The saturation field of the spin-½ Heisenberg J₁–J₂ chain

Each site n ∈ ℤ has a spin Sₙ of length ½ (ħ = 1), and

H = H₀ − h Sᶻ_total, with H₀ = Σₙ [Sₙ·Sₙ₊₁ + 2 Sₙ·Sₙ₊₂].

Bracket h_sat, the least h at which the polarized state is a ground state.

Upper bounds are rounded up, after adding a tiny safety margin.

The polarized state has ⟨H₀⟩ = 1/4 + 2 × 1/4 = 0.75 per site. A magnon (one spin lowered by a step) of momentum k costs h + T(k), with T(k) = −3 + cos k + 2 cos 2k.

With u = cos k, h + T = h + 4u² + u − 5. This is h at k = 0 and h − 2 at k = π. Over all k, the largest root in h occurs at cos k = −1/8. Below it a magnon lowers the energy, so h_sat ≥ h₁ = 5.0625, where h + T = 4(u + 0.125)².

For each spin let ν = ½ − Sᶻ and β = S⁺. Then, summing the quadratic form over sites, H = const + β†(h + T)β + V, with

V = Σₙ [νₙνₙ₊₁ + 2 νₙνₙ₊₂].

At h = 5.0625, with |A|² = A†A, β†(h + T)β = Σₙ [(1/16) |4S⁺ₙ + S⁺ₙ₊₁ + 4S⁺ₙ₊₂|²]. Every part is nonnegative at h₁, so h_sat = h₁ exactly.

For comparison, H is the sum of the translates of

K = (1/2) (S₁·S₂ + S₂·S₃) + 2 S₁·S₃ − h[(1/3) (Sᶻ₁ + Sᶻ₂ + Sᶻ₃)],

whose polarized state lies below all its states with 1, 2 and 3 magnons beyond h ≈ 6.75000, 3.375 and 0.000, so h_sat ≤ 6.75001. Adding to K the best terms that cancel between translates gives 5.06251.

With coupling g on Sₙ·Sₙ₊₂, the cluster S₁…S₅ confirms each h₁ as h_sat to 0.00001:

g | h₁ | reached at
−2 | 2 | k = π
0.5 | 2.25 | cos k = −1/2
1 | 3.125 | cos k = −1/4
3 | 169/24 ≈ 7.0417 | cos k = −1/12
4 | 9.03125 | cos k = −1/16
6 | 625/48 ≈ 13.0208 | cos k = −1/24